Ising model on the simple cubic lattice, with J₁, W₁, W₂ and h

The infinite simple cubic lattice consists of the integer points (x, y, z), with metric R² = x² + y² + z². Each site has a spin σ = ±1, and H = Σ J σᵢσⱼ + Σ W σᵢσⱼσₖ − Σ h σᵢ, counting each pair once, with couplings labelled by symmetry class. W₁ acts on every image of the right triangle (0,0,0), (1,0,0), (0,1,0) (12 per site). W₂ acts on every image of the straight row (0,0,0), (1,0,0), (2,0,0) (3 per site).

class | R² | example | pairs per site
1 | 1 | (0,0,0) to (1,0,0) | 3

Bound the ground-state energy per site, E₀, for (J₁, W₁, W₂, h) = (3, 1, −1, 19), (3, 1, 1, 1), (4, 1, 1, 58), (−8, 3, 4, 48) and (−5, −1, 1, 1).

With spatial averages M = ⟨σ⟩, C = ⟨σᵢσⱼ⟩ and T = ⟨σᵢσⱼσₖ⟩, the energy per site is E = 3J₁C₁ + 12W₁T₁ + 3W₂T₂ − hM. An inequality that holds in every state of a small cluster can be averaged over all the cluster's symmetry images. That makes it a linear constraint on these moments in any configuration, periodic or not. Below, a, b, c, … are the values on a cluster's sites, in order, and brackets give the classes of their pairs. Each step adds a constraint that the last optimum violates, and minimizes E again. The steps were picked from a wider search, with the final certificate known.

For (3, 1, −1, 19), E = −19M + 9C₁ + 12T₁ − 3T₂. Term by term, E ≥ −43 at the moments (M, C₁, T₁, T₂) = (1, −1, −1, 1).
On the pair a (0,0,0), b (1,0,0) [in class 1], L₁ = ⟨(1−a)(1−b)⟩ = 1 − 2M + C₁ ≥ 0. It was −2 at the last optimum; now linear programming gives E ≥ −25 at (1, 1, −1, 1).
On the right triangle a (0,0,0), b (1,0,0), c (0,1,0), add these lines, whose means follow the arrows:
  −(b + c) → −2M
  −(ab + ac) → −2C₁
  2abc → 2T₁
Over 2³ states the least sum is −2, so L₂ = 1 − M − C₁ + T₁ ≥ 0. It was −2; now E ≥ −73/3 at (1/3, −1/3, −1, 1).
On (0,0,0), (1,0,0), (2,0,0), add:
  −(a + c) → −2M
  ab + bc → 2C₁
  −2abc → −2T₂
Over 2³ states the least sum is −2, so L₃ = 1 − M + C₁ − T₂ ≥ 0. It was −2/3; now E ≥ −67/3 at (1/3, −1/3, −1, 1/3).
On the square a (0,0,0), b (1,0,0), c (0,1,0), d (1,1,0), add:
  ab + ac + bd + cd → 4C₁
  2(abc + abd + acd + bcd) → 8T₁
Over 2⁴ states the least sum is −4, so L₄ = 1 + C₁ + 2T₁ ≥ 0. It was −4/3; now E ≥ −17 at (1/2, 0, −1/2, 1/2).
The certificate is E + 17 = 6L₁ + 4L₂ + 3L₃ + 4L₄, in which no term is negative. From above, a search of periodic cells suggests σ = −1 only at (0,0,0), with periods (1,1,1), (1,−1,1), (−1,1,1) (4-site cell). Per cell 6 of 12 pairs are antiparallel, which matches the optimum, so E₀ = −17.
Relative to the ordering energy (a uniformly random configuration’s energy minus this one’s), 17, the gap went 153%, 47%, 43%, 31%, 0, and dropping one constraint reopens it to 47% (L₁), 47% (L₂), 8.8% (L₃) or 31% (L₄). For general couplings the multipliers are (6J₁ − 12W₁ + 15W₂ + 3h)/8 on L₁, (12W₁ + h − 6J₁ − 3W₂)/4 on L₂, −3W₂ on L₃ and (6J₁ + 36W₁ + 3W₂ − h)/8 on L₄. Varying W₁ alone, the proof holds for 1/9 ≤ W₁ ≤ 5. Below 1/9 the structure is beaten by σ = +1 everywhere, with moments (1, 1, 1, 1).

For (3, 1, 1, 1), E = −M + 9C₁ + 12T₁ + 3T₂. With L₁ to L₄, E ≥ −12 at (0, −1, 0, −1).
On the sites of L₃, add:
  a + c → 2M
  ab + bc → 2C₁
  2abc → 2T₂
Over 2³ states the least sum is −2, so L₅ = 1 + M + C₁ + T₂ ≥ 0. It was −1; now E ≥ −31/3 at (1/3, −1/3, −1/3, −1).
The certificate is E + 31/3 = (4/3)L₁ + 6L₄ + (5/3)L₅ + (4/3)(1 + T₂). Take σ = −1 only where x + y − z ≡ 0 mod 3 (3-site cell). Per cell 6 of 9 pairs are antiparallel, which matches the optimum, so E₀ = −31/3.
Relative to the ordering energy, 31/3, the gap went 16%, 0, and dropping one constraint reopens it to 26% (L₁), 103% (L₄) or 16% (L₅). As M = 1/3 − (1/3)L₁ + (1/3)L₅ − (1/3)(1 + T₂), any configuration within ε of E₀ has 1/3 − (1/4)ε ≤ M ≤ 1/3 + (1/5)ε.

For (4, 1, 1, 58), E = −58M + 12C₁ + 12T₁ + 3T₂. With L₁ to L₅, E ≥ −38 at (1/2, 0, −1/2, −1).
On the sites of L₃, add:
  −(a + c) → −2M
  −(ab + bc) → −2C₁
  2abc → 2T₂
Over 2³ states the least sum is −2, so L₆ = 1 − M − C₁ + T₂ ≥ 0. It was −1/2; now E ≥ −73/2 at (1/2, 0, −1/2, −1/2).
On the centred square a (0,−1,0), b (−1,0,0), c (0,0,0), d (1,0,0), e (0,1,0), add:
  −(a + b + d + e) − 4c → −8M
  −(ac + bc + cd + ce) → −4C₁
  2(abc + acd + bce + cde) → 8T₁
  2(ace + bcd) → 4T₂
Over 2⁵ states the least sum is −8, so L₇ = 2 − 2M − C₁ + 2T₁ + T₂ ≥ 0. It was −1/2; now E ≥ −177/5 at (3/5, 1/5, −1/5, −1/5).
On a (0,−1,0), b (−1,0,0), c (0,0,0), d (1,0,0), e (0,1,0), f (0,0,1), add:
  −5(a + b + d + e) − 12c → −32M
  −3(ac + bc + cd + ce) − 8cf → −20C₁
  4(abc + acd + acf + bce + bcf + cde + cdf + cef) → 32T₁
  4(ace + bcd) → 8T₂
Over 2⁶ states the least sum is −28, so L₈ = 7 − 8M − 5C₁ + 8T₁ + 2T₂ ≥ 0. It was −4/5; now E ≥ −104/3 at (2/3, 1/3, 0, 0).
On the centred octahedron a (0,0,−1), b (0,−1,0), c (−1,0,0), d (0,0,0), e (1,0,0), f (0,1,0), g (0,0,1), add:
  −3(a + b + c + e + f + g) − 8d → −26M
  −3(ad + bd + cd + de + df + dg) → −18C₁
  2(abd + acd + ade + adf + bcd + bde + bdg + cdf + cdg + def + deg + dfg) → 24T₁
  2(adg + bdf + cde) → 6T₂
Over 2⁷ states the least sum is −22, so L₉ = 11 − 13M − 9C₁ + 12T₁ + 3T₂ ≥ 0. It was −2/3; now E ≥ −239/7 at (5/7, 3/7, 1/7, 1/7).
The certificate is E + 239/7 = (156/7)L₁ + (18/7)L₂ + (9/14)L₆ + (11/14)L₉. Take σ = −1 only where 3x + y + 2z ≡ 0 mod 7 (7-site cell). Per cell 6 of 21 pairs are antiparallel, which matches the optimum, so E₀ = −239/7.
Relative to the ordering energy, 239/7, the gap went 11%, 6.9%, 3.7%, 1.5%, 0, and dropping one constraint reopens it to 114% (L₁), 2.5% (L₂), 2.5% (L₆) or 1.5% (L₉). The simpler choice of σ = −1 only where x + 2y − z ≡ 0 mod 5 (5-site cell) has moments (3/5, 1/5, −1/15, −1/5), so the certificate's nonzero term is L₂ = 2/15, and it lies (18/7)·(2/15) = 12/35 above the lower bound.

For (−8, 3, 4, 48), E = −48M − 24C₁ + 36T₁ + 12T₂. With L₁ to L₉, E ≥ −39 at (1/2, 0, −1/4, −1/2).
The certificate is E + 39 = (15/4)L₁ + (15/8)L₆ + (9/4)L₇ + (21/8)L₉. Take σ = −1 only at (0,0,0), (2,1,0), (1,2,0), (1,0,1), (3,1,1), (0,2,1), (1,1,2), (0,1,3), with periods (2,2,2), (2,−2,2), (−2,2,2) (32-site cell). Per cell 48 of 96 pairs are antiparallel, which matches the optimum, so E₀ = −39.
Relative to the ordering energy, 39, dropping one constraint reopens the gap to 13% (L₁), 7.2% (L₆) or 2.6% (L₉). Dropping just L₇ costs nothing. The simpler choice of σ = −1 only where x + 2y − z ≡ 0 mod 5 (5-site cell) has moments (3/5, 1/5, −1/15, −1/5), so the certificate's nonzero term is L₇ = 4/15, and it lies (9/4)·(4/15) = 3/5 above the lower bound.

For (−5, −1, 1, 1), E = −M − 15C₁ − 12T₁ + 3T₂. With L₁ to L₉, E ≥ −29 at (−1, 1, 1, −1).
On the sites of L₂, add:
  b + c → 2M
  −(ab + ac) → −2C₁
  −2abc → −2T₁
Over 2³ states the least sum is −2, so L₁₀ = 1 + M − C₁ − T₁ ≥ 0. It was −2; now E ≥ −25 at (1, 1, 1, 1).
The certificate is E + 25 = 3L₆ + 2L₁₀ + 10(1 − C₁) + 10(1 − T₁). Take σ = +1 everywhere. Per cell 0 of 3 pairs are antiparallel, which matches the optimum, so E₀ = −25.
Relative to the ordering energy, 25, the gap went 16%, 0, and dropping one constraint reopens it to 18% (L₆) or 16% (L₁₀). For general couplings the multipliers are 3W₂ on L₆, 3W₂ − h on L₁₀, h − 3J₁ − 6W₂ on (1 − C₁) and h − 12W₁ − 3W₂ on (1 − T₁). Varying h alone, the proof holds for −9 ≤ h ≤ 3.

The searches whose results were kept took 2 s.